Local energies for atoms coupled to cavities on a square pyramid

The bonds ⟨ij⟩ are 1–2, 1–4, 1–5, 2–3, 2–5, 3–4, 3–5, 4–5. N bosonic excitations hop by −Σ t(bᵢ†bⱼ + bⱼ†bᵢ). On sites 1, 2, 3 and 4 a two-level atom holds at most one, at energy δ, and elsewhere a cavity holds any number, at energy 0. Enclose the lowest eigenvalue E₀ for
  (a) N = 3; t = 2; δ = −1
  (b) N = 3; t = 1 on 1–2, 1–4, 2–3, 3–4 and 2 elsewhere; δ = −6
  (c) N = 3; t = 1 on 1–2, 1–4, 2–3, 3–4 and 2 elsewhere; δ = 2

Bounds are rounded outwards (lower ones down, upper ones up). Percentages come from the rounded numbers as printed.

(a) Use the symmetric wavefunction ψ of the N positions, labelled by the sites' occupations. A hop from a site with n bosons then carries a factor n. No off-diagonal element is positive, so by Perron–Frobenius some ground state is nonnegative and has every symmetry. Up to the site permutations (1 2 3 4) and (1 3), the amplitudes (with their weights) are ψ₁ on 11100 (24), ψ₂ on 11001 (24), ψ₃ on 10101 (12), ψ₄ on 10002 (12), ψ₅ on 00003 (1). The weight w counts the configurations that share an amplitude, times N!/Π nᵢ!. H is symmetric for the squared norm Σ wψ², and ⟨H⟩ = Σ wψ(Hψ)/Σ wψ². On the amplitudes, H acts as
  (Hψ)₁ = −7ψ₁ − 4ψ₂ − 2ψ₃
  (Hψ)₂ = −4ψ₁ − 2ψ₂ − 4ψ₃ − 4ψ₄
  (Hψ)₃ = −4ψ₁ − 8ψ₂ − 2ψ₃ − 4ψ₄
  (Hψ)₄ = −8ψ₂ − 4ψ₃ − 5ψ₄ − 2ψ₅
  (Hψ)₅ = −24ψ₄
The row sums are −13, −14, −18, −19, −24, so E₀ ≥ −24 (Gershgorin).

For any positive ψ, the lowest level is a weighted average of the entry-by-entry ratios Hψ/ψ, as the overlap of ψ with that nonnegative ground state shows. So the least ratio is a lower bound (Barta), while ⟨H⟩ is an upper bound. ψ = (2, 2, 3, 3, 4) gives Hψ = (−28, −36, −42, −51, −72), with ratios −14, −18, −14, −17, −18. The least gives E₀ ≥ −18, and ⟨H⟩ = (−1344 − 1728 − 1512 − 1836 − 288)/(96 + 96 + 108 + 108 + 16) = −1677/106 ≤ −15.8207.

ψ = (5, 7, 9, 11, 17) gives Hψ = (−81, −114, −138, −181, −264), with ratios of about −16.2, −16.29, −15.33, −16.45, −15.53. The least gives E₀ ≥ −181/11 ≥ −16.4546, and ⟨H⟩ = (−9720 − 19152 − 14904 − 23892 − 4488)/(600 + 1176 + 972 + 1452 + 289) ≤ −16.0739.

ψ = (26, 36, 44, 57, 85) gives Hψ = (−414, −580, −708, −919, −1368), with ratios of about −15.92, −16.11, −16.09, −16.12, −16.09. The least gives E₀ ≥ −919/57 ≥ −16.1229, and ⟨H⟩ = (−258336 − 501120 − 373824 − 628596 − 116280)/(16224 + 31104 + 23232 + 38988 + 7225) ≤ −16.0838.

Hence −16.1229 ≤ E₀ ≤ −16.0838, a gap of 0.30% of the trial energy's depth below the best unsymmetrized configuration (at −3). Numerically (uncertified) E₀ ≈ −16.0843, so the lower bound has 99% of the slack.

(b) Now
  (Hψ)₁ = −20ψ₁ − 4ψ₂ − 2ψ₃
  (Hψ)₂ = −4ψ₁ − 12ψ₂ − 2ψ₃ − 4ψ₄
  (Hψ)₃ = −4ψ₁ − 4ψ₂ − 12ψ₃ − 4ψ₄
  (Hψ)₄ = −8ψ₂ − 4ψ₃ − 8ψ₄ − 2ψ₅
  (Hψ)₅ = −24ψ₄
The row sums are −26, −22, −24, −22, −24, so E₀ ≥ −26.

ψ = (6, 4, 5, 4, 4) gives Hψ = (−146, −98, −116, −92, −96), with ratios of about −24.33, −24.5, −23.2, −23, −24. The least gives E₀ ≥ −49/2 = −24.5, and ⟨H⟩ = (−21024 − 9408 − 6960 − 4416 − 384)/(864 + 384 + 300 + 192 + 16) ≤ −24.0273.

ψ = (20, 13, 15, 12, 12) gives Hψ = (−482, −314, −360, −284, −288), with ratios of about −24.1, −24.15, −24, −23.67, −24. The least gives E₀ ≥ −314/13 ≥ −24.1539, and ⟨H⟩ = (−231360 − 97968 − 64800 − 40896 − 3456)/(9600 + 4056 + 2700 + 1728 + 144) = −5220/217 ≤ −24.0552.

ψ = (88, 57, 65, 51, 51) gives Hψ = (−2118, −1370, −1564, −1226, −1224), with ratios of about −24.07, −24.04, −24.06, −24.04, −24. The least gives E₀ ≥ −1059/44 ≥ −24.0682, and ⟨H⟩ = (−4473216 − 1874160 − 1219920 − 750312 − 62424)/(185856 + 77976 + 50700 + 31212 + 2601) ≤ −24.0567.

Hence −24.0682 ≤ E₀ ≤ −24.0567, a gap of 0.19% of the trial energy's depth below the best unsymmetrized configuration (at −18). Numerically E₀ ≈ −24.05673, so the lower bound has over 99% of the slack.

(c) Now
  (Hψ)₁ = 4ψ₁ − 4ψ₂ − 2ψ₃
  (Hψ)₂ = −4ψ₁ + 4ψ₂ − 2ψ₃ − 4ψ₄
  (Hψ)₃ = −4ψ₁ − 4ψ₂ + 4ψ₃ − 4ψ₄
  (Hψ)₄ = −8ψ₂ − 4ψ₃ − 2ψ₅
  (Hψ)₅ = −24ψ₄
The row sums are −2, −6, −8, −14, −24, so E₀ ≥ −24.

ψ = (1, 1, 1, 2, 4) gives Hψ = (−2, −10, −12, −20, −48), with ratios −2, −10, −12, −10, −12. The least gives E₀ ≥ −12, and ⟨H⟩ = (−48 − 240 − 144 − 480 − 192)/(24 + 24 + 12 + 48 + 16) = −276/31 ≤ −8.9032.

ψ = (1, 2, 2, 4, 9) gives Hψ = (−8, −16, −20, −42, −96), with ratios of about −8, −8, −10, −10.5, −10.67. The least gives E₀ ≥ −32/3 ≥ −10.6667, and ⟨H⟩ = (−192 − 768 − 480 − 2016 − 864)/(24 + 96 + 48 + 192 + 81) = −480/49 ≤ −9.7959.

ψ = (4, 9, 10, 22, 53) gives Hψ = (−40, −88, −100, −218, −528), with ratios of about −10, −9.78, −10, −9.91, −9.96. The least gives E₀ ≥ −10, and ⟨H⟩ = (−3840 − 19008 − 12000 − 57552 − 27984)/(384 + 1944 + 1200 + 5808 + 2809) ≤ −9.9122.

Hence −10 ≤ E₀ ≤ −9.9122, a gap of 0.89% of the trial energy's depth below the best unsymmetrized configuration (at 0). Numerically E₀ ≈ −9.9125, so the lower bound has over 99% of the slack.